Lehmann's bounds on three ¹Σ⁺ levels of two electrons on three charges 3/4 (line with spacings R and 5R/4, R = 4 bohr)

Two electrons move in the continuum around fixed point charges: X(1), X(2) and X(3) lie on a line in that order, with spacings R and 5R/4, where R = 4. In atomic units Ĥ = h₁ + h₂ + 1/r₁₂, with h = −∇²/2 − (3/4)/r_X(1) − (3/4)/r_X(2) − (3/4)/r_X(3). Energies omit the Coulomb energy among the centres, (9/16)/4 + (9/16)/5 + (9/16)/9 ≈ 0.316. The point group is C∞v, of whose rotations about the z axis only multiples of 45° are used to sort the states. In the sector ¹Σ⁺ (totally symmetric), the levels are E₀ ≤ E₁ ≤ …, with each multiplet counted once. Enclose the lowest few together.

Energy bounds are rounded outwards (lower ones and ρ down, upper ones up), and certified gaps are rounded up. Heights above E₀ and their percentages come from the printed bounds.

The states of h below −0.163 are counted by the eigenvalues above 1 of its Birman–Schwinger kernel. Expanding that in 1155 Sturmians, with a bound on the rest, shows that eigenvalue number 18 is at most 0.969, so there are only 17: 7×σ + 4×π + δ. Gaussian orbitals |i⟩ approximate those, and 5×σ + 3×π + δ more allow for correlation. Bounds on their residuals prove h ≥ Σ eᵢ|i⟩⟨i| − 0.163(1 − P), where P projects on all 30. These are the main ones used below, with their radius about the centre of charge, their mean inverse distance from each kind of centre (which shows where they sit) and their e:

orbital | √⟨r²⟩ | ⟨1/r_X(1)⟩ | ⟨1/r_X(2)⟩ | ⟨1/r_X(3)⟩ | e
1σ | 2.83 | 0.36 | 0.65 | 0.19 | −0.6366
2σ | 4.58 | 0.41 | 0.27 | 0.44 | −0.5316
3σ | 4.62 | 0.39 | 0.38 | 0.45 | −0.4828
4σ | 6.0 | 0.17 | 0.25 | 0.19 | −0.2710

Without repulsion a configuration has its bare energy, the sum of its e. A state with an electron outside P is only known to lie above −0.6366 − 0.163 = −0.7996, a ceiling on every bound from these orbitals. Bazley's projection restores part of the repulsion: by Cauchy–Schwarz, 1/r₁₂ is at least the operator that is (Q r₁₂ Q)⁻¹ on a set Q of configurations and 0 elsewhere, so that replacement lowers every level.

Alone in Q, a configuration is lifted by 1/⟨r₁₂⟩, which is less than its true ⟨1/r₁₂⟩, while the others stay at their bare energies. The lowest few are:

sector | configuration | bare | ⟨r₁₂⟩ | bare + 1/⟨r₁₂⟩ | ⟨1/r₁₂⟩
¹Σ⁺ | (1σ)² | −0.6366 − 0.6366 = −1.2732 | 3.325 | −0.97 | 0.412
¹Σ⁺ | 1σ 2σ | −0.6366 − 0.5316 = −1.1682 | 4.295 | −0.94 | 0.318
¹Σ⁺ | 1σ 3σ | −0.6366 − 0.4828 = −1.1194 | 4.708 | −0.91 | 0.350
¹Σ⁺ | (2σ)² | −0.5316 − 0.5316 = −1.0632 | 5.581 | −0.88 | 0.299
¹Σ⁺ | 2σ 3σ | −0.5316 − 0.4828 = −1.0144 | 3.385 | −0.72 | 0.431
¹Σ⁺ | (3σ)² | −0.4828 − 0.4828 = −0.9656 | 5.607 | −0.79 | 0.298
¹Σ⁺ | 1σ 4σ | −0.6366 − 0.2710 = −0.9076 | 6.093 | −0.74 | 0.224

That projection supplies a ρ ≤ Eₙ. Take the lowest n Ritz functions ψ of K correlated Gaussians, with upper bounds λ and residuals r = (Ĥ − λ)ψ. If their matrix of (Ĥ − x)(Ĥ − ρ) has k negative eigenvalues, then at least k levels lie between x and ρ, so Eₙ₋ₖ > x. That is Lehmann's bound. Even with half its kinetic energy, h is certified to stay above −0.99. So with T the electrons' kinetic energy and any s > 0, Ĥ + c ≥ (T + s)/2 for c = 1.98 + s/2. Dividing the product by Ĥ + c gives a weighted bound, in which (ρ + c)μ takes the place of ‖r‖² when x is near λ, for a certified μ ≥ 2⟨r|(T + s)⁻¹|r⟩. For comparison, "one by one" estimates the gap from applying that to single functions from the top down, each taking as its ρ the better of the result for the level above and Bazley's bound on it.

¹Σ⁺ has 12·13/2 (σ⊗σ) + 7·8/2 (π⊗π) + 2·3/2 (δ⊗δ) = 109 configurations. With Q made from the lowest orbitals:

orbitals | size of Q | E₀ ≥ | E₁ ≥ | E₂ ≥ | E₃ ≥
1 | 1 | −1.1682 | −1.1194 | −1.0632 | −1.0144
2 | 3 | −1.1194 | −1.0144 | −0.9827 | −0.9656
3 | 6 | −1.0095 | −0.9444 | −0.9076 | −0.8864
5 | 7 | −1.0089 | −0.9441 | −0.9076 | −0.8861
8 | 13 | −1.0086 | −0.9422 | −0.8858 | −0.8801
12 | 25 | −1.0084 | −0.9404 | −0.8828 | −0.8396
17 | 39 | −1.0081 | −0.9401 | −0.8826 | ceiling
23 | 63 | −1.0073 | −0.9376 | −0.8804 | ceiling
30 | 109 | −1.0064 | −0.9362 | −0.8795 | ceiling

Take n = 3, ρ = −0.8, s = 0.5 and c = 2.23. In brackets is each Ritz value's gap to its weighted lower bound, with both rounded outwards:

K | λ₀ | λ₁ | λ₂ | seconds
12 | −0.993 (0.362) | −0.915 (0.329) | −0.858 (0.276) | 0.6
24 | −1.0016 (0.0495) | −0.9280 (0.1098) | −0.8719 (0.1565) | 1.2
48 | −1.0042 (0.0097) | −0.9318 (0.0222) | −0.8760 (0.0385) | 3.2
96 | −1.0048 (0.0014) | −0.9326 (0.0036) | −0.8769 (0.0066) | 9.2
192 | −1.00487 (0.00017) | −0.93281 (0.00040) | −0.87706 (0.00077) | 28
384 | −1.004880 (0.000022) | −0.932823 (0.000054) | −0.877074 (0.000089) | 110

At K = 384, the certified gaps compare with the estimates from the matrix's diagonal alone:

level | ‖r‖²/(ρ − λ) | unweighted gap | μ(ρ + c)/(ρ − λ) | weighted gap | one by one
E₀ | 0.00432/0.204880 ≈ 0.021 | 0.022 | 2.96×10⁻⁶·1.43/0.204880 ≈ 2.1×10⁻⁵ | 0.000022 | 5.3×10⁻⁵
E₁ | 0.00494/0.132823 ≈ 0.037 | 0.038 | 4.88×10⁻⁶·1.43/0.132823 ≈ 5.3×10⁻⁵ | 0.000054 | 0.00012
E₂ | 0.00529/0.077074 ≈ 0.069 | 0.069 | 4.73×10⁻⁶·1.43/0.077074 ≈ 8.8×10⁻⁵ | 0.000089 | 8.8×10⁻⁵

level | leading configurations (uncertified) | best enclosure | height above E₀
E₀ | (1σ)² 37%, 1σ 3σ 33% | [−1.004902, −1.004880] | —
E₁ | 1σ 2σ 52%, (1σ)² 28% | [−0.932877, −0.932823] | [0.072003, 0.072079] (±0.053%)
E₂ | (2σ)² 44%, (3σ)² 29% | [−0.877163, −0.877074] | [0.127717, 0.127828] (±0.043%)